Two coupled potential curves

(a) A particle on the line with two internal states has H = −d²/dx² + [[V₁, C], [C, V₂]] (ħ²/2m = 1), with V₁ = x² + 4x, V₂ = x² and C = x/2. Enclose its lowest energy E₀.
(b) As in (a), with C = x.
(c) As in (a), with C = 2x.

Bounds are rounded outwards (lower ones down, upper ones up). Gaps and percentages come from the rounded numbers as printed.

(a) Each channel obeys −d²/dx² ≥ W′ − W² with a W of its own. So with Uᵢ = Vᵢ + Wᵢ′ − Wᵢ², H ≥ E if U₁ > E and (U₁ − E)(U₂ − E) ≥ C² everywhere.

Take W₁ = W₂ = 2x/3 + 4/3, and E = −7/2. Then
  U₁ − E = 5x²/9 + 20x/9 + 43/18 = (5/9)(x + 2)² + 1/6
  U₂ − E = 5x²/9 − 16x/9 + 43/18
  (U₁ − E)(U₂ − E) − C² = 25x⁴/81 + 20x³/81 − 167x²/108 + 86x/81 + 1849/324 = (x + 2)²[(25/81)(x − 8/5)² + 425/1404] + (1/13)(x + 25/6)²
so E₀ ≥ −7/2 = −3.5.

Upper bound. Put exp(−a(x − bᵢ)²/2) in channel i, with overlap exp(−a(b₁ − b₂)²/4). For a = 1, b₁ = −2 and b₂ = −2, the channels' energies are 1/2 + 1/2 − 4 = −3 and 1/2 + 1/2 + 4 = 5, and their coupling is −1. So E₀ ≤ 1 − √(4² + 1) = 1 − √17 < −3.1231.

So −3.5000 ≤ E₀ ≤ −3.1231, a gap of 38% of the height above the lower adiabatic curve's minimum (1.00). Numerically (uncertified) E₀ ≈ −3.12405. On the same scale the lower bound misses it by 38%, and the upper by 0.095%.

(b) Take W₁ = W₂ = 3x/5 + 6/5, and E = −4. Then
  U₁ − E = 16x²/25 + 64x/25 + 79/25 = (16/25)(x + 2)² + 3/5
  U₂ − E = 16x²/25 − 36x/25 + 79/25
  (U₁ − E)(U₂ − E) − C² = 256x⁴/625 + 448x³/625 − 401x²/625 + 2212x/625 + 6241/625 = (x + 2)²[(256/625)(x − 9/8)² + 1219/3625] + (16/29)(x + 69/20)²
so E₀ ≥ −4.

For a = 1, b₁ = −2 and b₂ = −2, the channels' energies are 1/2 + 1/2 − 4 = −3 and 1/2 + 1/2 + 4 = 5, and their coupling is −2. So E₀ ≤ 1 − √(4² + 4) = 1 − 2√5 < −3.472.

So −4.000 ≤ E₀ ≤ −3.472, a gap of 53% of the height above the lower adiabatic curve's minimum (1.00). Numerically (uncertified) E₀ ≈ −3.4861. On the same scale the lower bound misses it by 51%, and the upper by 1.4%.

(c) Take W₁ = W₂ = 2x/3 + 4/3, and E = −27/5. Then
  U₁ − E = 5x²/9 + 20x/9 + 193/45 = (5/9)(x + 2)² + 31/15
  U₂ − E = 5x²/9 − 16x/9 + 193/45
  (U₁ − E)(U₂ − E) − C² = 25x⁴/81 + 20x³/81 − 86x²/27 + 772x/405 + 37249/2025 = (25/81)(x² + 2x/5 − 31/5)² + (16/27)(x + 29/10)² + 116/75
so E₀ ≥ −27/5 = −5.4.

Take W₁ = 5x/6 + 2 and W₂ = x/2 + 1, and E = −41/8. Then
  U₁ − E = 11x²/36 + 2x/3 + 47/24 = (11/36)(x + 12/11)² + 421/264
  U₂ − E = 3x²/4 − x + 37/8
  (U₁ − E)(U₂ − E) − C² = 11x⁴/48 + 7x³/36 − 257x²/144 + 9x/8 + 1739/192 = (11/48)(x² + 14x/33 − 29/6)² + (925/2376)(x + 2453/925)² + 64327/66600
so E₀ ≥ −41/8 = −5.125.

For a = 1, b₁ = −5/2 and b₂ = −5/2, the channels' energies are 1/2 + 1/2 − 15/4 = −11/4 and 1/2 + 1/2 + 25/4 = 29/4, and their coupling is −5. So E₀ ≤ 9/4 − √(5² + 25) = 9/4 − 5√2 < −4.821.

So −5.125 ≤ E₀ ≤ −4.821, a gap of 30% of the height above the lower adiabatic curve's minimum (1.00). Numerically (uncertified) E₀ ≈ −4.8284. On the same scale the lower bounds −5.400 and −5.125 miss it by 57% and 30%, and the upper by 0.74%.